A moment bootstrap for the spinless t–V model on the triangular lattice at n = 1/2

Spinless fermions move on an infinite two-dimensional lattice. The bond vectors, in the lattice basis, are (1,0), (0,1), (1,1). Each site has six bonds.

  H = Σ_bonds [−t T_ij + V q_i q_j],

with T_ij = c†_i c_j + h.c. and q_i = n_i − ½. Here t = 1 and V = −1. There are n = 1/2 fermions per site, and e is the ground-state energy per site. Which families of operators raise the lower bound on e most?

Bounds on e are rounded outwards (lower ones down, upper ones up), and a tiny safety margin can shift even round values. Gaps and percentages come from the rounded bounds.

For any operators O_a, the matrix ⟨O_a† O_b⟩ is positive semidefinite. The expectation values (moments) of a ground state averaged over the symmetries of H obey this. So the least energy of all symmetric moments that do, and that have the given density, is a lower bound, which a sum of squares certifies. Sites are named by position, so 10 is the site at (1,0). The equation of motion
  [c(11), H] = −[c(00) + c(01) + c(10) + c(12) + c(21) + c(22)] − [q(00) + q(01) + q(10) + q(12) + q(21) + q(22)] c(11)
suggests which O to try.

Positive density matrices on single bonds, kept throughout, give e ≥ −2.2501. At that optimum the amplitudes g = ⟨c†_i c_j⟩ around a site have Σg² = 6 × 0.500² ≈ 1.500, above Pauli's limit ⟨n⟩(1 − ⟨n⟩) = 0.500 × 0.500 ≈ 0.250. Operators are taken from windows: those of radius 0 to 3, counted in bonds, around the sites 00 01 hold 2, 10, 24 and 44 sites. Taking as O every c_i and c†_i in the largest window gives −1.2580. With windows of radius 0, 1, 2 and 3 this bound is −2.2501, −1.2958, −1.2673 and −1.2580.

Upper bounds come from trial states. Uncorrelated sites, filled at random, have energy 0. A Hartree–Fock state with about equal densities on all sites gives e ≤ −0.9068. Separate strips holding 8/9 of the bonds, in matrix-product states of bond dimension 50, give e ≤ −0.8323. A gap is the distance from a lower bound to −0.9068, relative to the energy 0.9068 gained over the uncorrelated sites.

Each round now tries every remaining family and keeps the best. One-site operators fill the window of radius 3, and the others that of radius 2, which has 55 bonds. Here a pair i, j is a bond; a triple i, j, k is any three connected sites; l is two bonds from i. Adjoints are included. The 7-site ρ is the density matrix of the sites 00 01 10 11 12 21 22. A ground state also has ⟨[H, O]⟩ = 0, which is tried for number-conserving O of low degree whose equation needs no new moments. Trials above a size limit were skipped. Each entry is the rise of the rounded lower bound, in percent of the distance 0.3512 from −1.2580 to the upper bound, and 0 stands for anything under 0.05.
family | new moments at first | round 1 | round 2 | round 3 | round 4
{n_i, c†_i c_j} | 127 | 57.1 | 1.9 | 1.7 | kept
c_i c_j | 41 | 0 | 0 | 0 | 0
q_i c_j | 192 | 62.2 | kept | kept | kept
q_i q_j | 40 | 0 | 0 | 0 | 0.1
c_i c_j c_k | 356 | 0 | 0 | 0 | 0
c†_i c_l | 185 | 0 | 0 | 0 | not tried
c_i c_l | 98 | 0 | 0 | 0 | 0
q_i c_l | 433 | 0 | not tried | not tried | not tried
7-site ρ | 190 | 51.6 | 4.5 | kept | kept
⟨[H, O]⟩ = 0 | 0 | no equations | no equations | no equations | 0
Most of what {n_i, c†_i c_j} offered in round 1 is also supplied by q_i c_j. Most of what 7-site ρ offered in round 1 is also supplied by q_i c_j.

In the ladder each row adds to those above it. The last columns are some uncertified means at one optimum. Sums and limits use their unrounded values.
added | moments | largest matrix | seconds for this solve alone | lower bound | gap | T_ij | q_i q_j | Σg² | Pauli's limit
bonds only | 3 | 2 | <0.1 | −2.2501 | 148% | 1.000 | −0.250 | 1.500 | 0.250
c_i | 21 | 44 | <0.1 | −1.2580 | 39% | 0.339 | 0.081 | 0.172 | 0.250
q_i c_j | 213 | 154 | 1 | −1.0396 | 15% | 0.291 | 0.056 | 0.127 | 0.250
7-site ρ | 379 | 154 | 2 | −1.0238 | 13% | 0.293 | 0.049 | 0.128 | 0.250
{n_i, c†_i c_j} | 491 | 155 | 3 | −1.0180 | 12% | 0.294 | 0.045 | 0.130 | 0.250
q_i q_j | 600 | 210 | 4 | −1.0177 | 12% | 0.294 | 0.045 | 0.130 | 0.250
all the others at once | 2189 | 368 | 46 | −0.9964 | 9.9% | 0.289 | 0.043 | 0.125 | 0.250

From the bound −1.0177 after round 4, leaving out q_i c_j costs 0.0248; c_i costs 0.0248; 7-site ρ costs 0.0111; {n_i, c†_i c_j} costs 0.0061; q_i q_j costs 0.0003.

The gap 0.0896 of the best bound splits among the terms of H by the difference of their uncertified means:
term | coefficient per site | mean in the bound | in the best trial state | part of the gap
T_ij | −3 | 0.289 | 0.329 | −0.120
q_i q_j | −3 | 0.043 | −0.027 | 0.210

Result: −0.9964 ≤ e ≤ −0.9068, a gap of 9.9%.